Rydberg blockade on a king's graph with vacancies (10 atoms), at detuning Δ = 1

10 atoms sit on a square grid of spacing 1 (dots are empty):
  1  .  .  2
  .  3  4  5
  .  .  .  6
  7  8  9 10
A radius of 1.6 blockades 12 pairs: 1–3, 2–4, 2–5, 3–4, 4–5, 4–6, 5–6, 6–9, 6–10, 7–8, 8–9, 9–10. No such pair may be doubly excited. In units of half the Rabi frequency, H = −Σ σˣᵢ − Δk on the allowed configurations, where k counts excited atoms and Δ = 1. Bound the lowest energy E₀.

Bounds, including those on Hψ/ψ, ⟨k⟩ and the cliques' levels, are rounded outwards (lower ones down, upper ones up). Widths come from the printed bounds.

Keeping the blockade only inside the cliques {1,3}, {2,4,5}, {6,9,10}, {7,8} enlarges the space, which can only lower the energy. Each clique is then a superatom whose drive grows as √size, with lowest level −(1 + √(1 + 4×3))/2 > −2.303 and −(1 + √(1 + 4×2))/2 = −2, so E₀ ≥ −2×2.303 − 2×2 = −8.606.

Off-diagonal elements are ≤ 0, so E₀ ≥ min Hψ/ψ for any ψ > 0 (Barta). The N(k) configurations with k excitations leave at most F(k) atoms free to be excited. Take ψ = 0.77ᵏ. Then Hψ/ψ (last column) is lowest for an excited set that leaves the most free:
k | N | such a set | its free atoms | F | −k/0.77 − k − 0.77F ≥
0 | 1 | {} | {1…10} | 10 | −7.7
1 | 10 | {1} | {2,4…10} | 8 | −8.46
2 | 33 | {1,7} | {2,4,5,6,9,10} | 6 | −9.22
3 | 43 | {1,2,7} | {6,9,10} | 3 | −9.21
4 | 19 | {1,2,6,7} | {} | 0 | −9.2
So this ψ gives E₀ ≥ −9.22. From above, ψ = 0.95ᵏ weights the rows by N×0.9025ᵏ ≈ 1, 9.03, 26.9, 31.6, 12.6. The unrounded weights give ⟨k⟩ ≥ 2.564, so E₀ ≤ −(1 + 2/0.95)⟨k⟩ ≤ −7.96.

Now let ψ be any function of k. Barta gives E₀ ≥ −9.1 if every ratio r(k) = ψ(k+1)/ψ(k) has F(k)r(k) ≤ 9.1 − k − k/r(k−1). Rounding each down:
  r(0) = 9.1/10 → 0.91
  r(1) = (9.1 − 1 − 1/0.91)/8 → 0.875
  r(2) = (9.1 − 2 − 2/0.875)/6 → 0.802
  r(3) = (9.1 − 3 − 3/0.802)/3 → 0.786
and finally 9.1 − 4 − 4/0.786 ≈ 0.011 ≥ 0. This is a tridiagonal eigenproblem with squared off-diagonals (k+1)F(k) = 10, 16, 18, 12. Rayleigh's upper bound replaces F(k) by its mean (k+1)N(k+1)/N(k), giving 10, 2²×33/10 ≈ 13.2, 3²×43/33 ≈ 11.7, 4²×19/43 ≈ 7.07.

Or each excited atom brings its own factor:
atoms | neighbours | factor | true occupation ≈
1 | 1: {3} | 1 | 0.42
7 | 7: {8} | 1 | 0.47
2 | 2: {4,5} | 0.77 | 0.37
3 | 3: {1,4} | 1 | 0.24
8 | 8: {7,9} | 1 | 0.20
10 | 10: {6,9} | 0.77 | 0.37
5 | 5: {2,4,6} | 0.77 | 0.18
9 | 9: {6,8,10} | 0.77 | 0.15
4 | 4: {2,3,5,6} | 0.77 | 0.08
6 | 6: {4,5,9,10} | 0.77 | 0.11
Of the 106 configurations, none is worse than the first of these three:
  none excited, all free: −4×1 − 6×0.77 ≥ −8.620
  {7} excited, {1…6,9,10} free: −1 − 1/1 − 2×1 − 6×0.77 ≥ −8.620
  {1} excited, {2,4…10} free: −1 − 1/1 − 6×0.77 − 2×1 ≥ −8.620
So E₀ ≥ −8.620, against −9.22 with one factor.

Barta's and Rayleigh's bounds, each optimized separately, with parameters counted after symmetry and widths relative to the 4.1487 that driving provably gains below −4:
  ψ(k), from the two tridiagonal eigenvalues (4 parameters): [−9.0967, −7.9753], 27%
  a factor per excited atom (10 parameters): [−8.6056, −8.1195], 12%
  × a function of k (13 parameters): [−8.5807, −8.1215], 11%
  × a factor per free atom (19 parameters): [−8.2629, −8.1472], 2.8%
  × pair factors at distance 2 in the blockade graph (26 parameters): [−8.2424, −8.1474], 2.3%
  eigenvector (all 106 configurations): [−8.1488, −8.1487]

Elsewhere ψ(k) gives [−2.25, −2.12] at Δ = −4, [−6.72, −5.79] at Δ = 0, [−11.95, −10.80] at Δ = 2 and [−80.60, −80.35] at Δ = 20. For large Δ the ends approach −4Δ − 12/Δ and −4Δ − 7.07/Δ.